An interlayer exciton above a metal gate

The carriers' planes are d = 2 apart, and the nearer is 15 from the gate, so v = 1/√(r² + 4) − 1/√(r² + 1024). In excitonic units the relative motion in the continuum plane has H = −½∇² + V, with V = −v. Enclose E, the lowest level with angular momentum m = 1.

Bounds are rounded outwards (lower ones down, upper ones up), and coefficients so as to raise the parabola. Gaps and percentages come from the printed numbers.

On radial functions, with measure r dr, H = −½(d²/dr² + (1/r)d/dr) + 0.5/r² + V. Near 0, v ≈ 0.46875, and far out v ≈ 510/r³. Since V ≥ −1/r, the Coulomb level with no nodes, n = 3/2, gives E ≥ −1²/(2·1.5²) = −2/9. V is concave in r², so it lies below the parabola −0.2344 + 0.003187r² that touches at r = 5. Its frequency is ω = √0.006374, so E ≤ −0.2344 + 2ω ≤ −0.0747.

The positive function ψ = r (r + 0.85)^(0.408) exp(−0.48r) has
  Hψ/ψ = V − 0.1152 + 0.91584/(r + 0.85) + 0.120768/(r + 0.85)².
Interval arithmetic shows that this exceeds −0.116 everywhere, so by Barta's theorem E does too.
Some values, each from the unrounded v:
r | r·v | V | parabola | Hψ/ψ
0.1 | 0.0468 | −0.468 | −0.234 | 0.515
0.5 | 0.227 | −0.454 | −0.234 | 0.176
1 | 0.416 | −0.416 | −0.231 | −8.44e-4
2 | 0.645 | −0.322 | −0.222 | −0.101
4 | 0.770 | −0.193 | −0.183 | −0.114
5 | 0.774 | −0.155 | −0.155 | −0.110
7 | 0.748 | −0.107 | −0.0782 | −0.103
10 | 0.682 | −0.0682 | 0.0843 | −0.0980
20 | 0.465 | −0.0233 | 1.04 | −0.0942

Temple's E ≥ ⟨H⟩ − variance/(ρ − ⟨H⟩) needs a floor ρ under all but one level of m = 1. Counting nodes in a staircase below V gives ρ = −0.0323. The trial φ = r (1 + 0.56r)exp(−0.56r) has Hφ = r (0.6272 − 0.087808r)exp(−0.56r) + Vφ, so ⟨H⟩ ≈ 0.07840 − 0.18457 = −0.10617, the first term being kinetic, with variance 3.82e-5. Subtracting 3.82e-5/0.0739 gives E ≥ −0.1067.

Lehmann's and Ritz's bounds from r (1 + αr)exp(−αr), with a geometric sequence of α chosen afresh in each row. The moments (uncertified) are Ritz's, and the variance is that of the mixture with the highest Temple bound. Gaps are relative to the binding at the best upper bound.
functions | first α | ratio | ⟨r⟩ | ⟨v⟩ | variance | lower | upper | gap/binding | seconds, given the α
1 | 0.56 | – | 4.82 | 0.185 | 3.8e-5 | −0.10669 | −0.10616 | 0.0050 | 0.009
2 | 0.63 | 1.2 | 4.69 | 0.187 | 2.2e-5 | −0.10633 | −0.10605 | 0.0026 | 0.01
3 | 0.54 | 1.5 | 4.81 | 0.185 | 4.5e-7 | −0.1061971 | −0.1061938 | 3.1e-5 | 0.01
5 | 0.5 | 1.2 | 4.80 | 0.185 | 2.4e-7 | −0.10619615 | −0.10619549 | 6.2e-6 | 0.02
8 | 0.5 | 1.2 | 4.80 | 0.185 | 1.3e-9 | −0.1061955845 | −0.1061955802 | 4.0e-8 | 0.02

So −0.1061955845 ≤ E ≤ −0.1061955802. Half of the variance comes from r < 0.82 with one function, and from r < 13 with 8. Relative to the binding energy, the earlier lower bounds fall short of the best upper one by 109% (Coulomb) and 9.2% (Barta).

Some low levels:
m, level | lower | upper
0, 1 | −0.23855 | −0.23854
1, 1 | −0.10620 | −0.10619
0, 2 | −0.06507 | −0.06506
2, 1 | −0.04032 | −0.04031
1, 2 | −0.03121 | −0.03120
0, 3 | −0.01920 | −0.01919
So 2p lies at least 0.0411 below 2s, with which 1/r makes it degenerate. The first two s levels' upper bounds give binding energies in the ratio 3.7, against 9 for 1/r.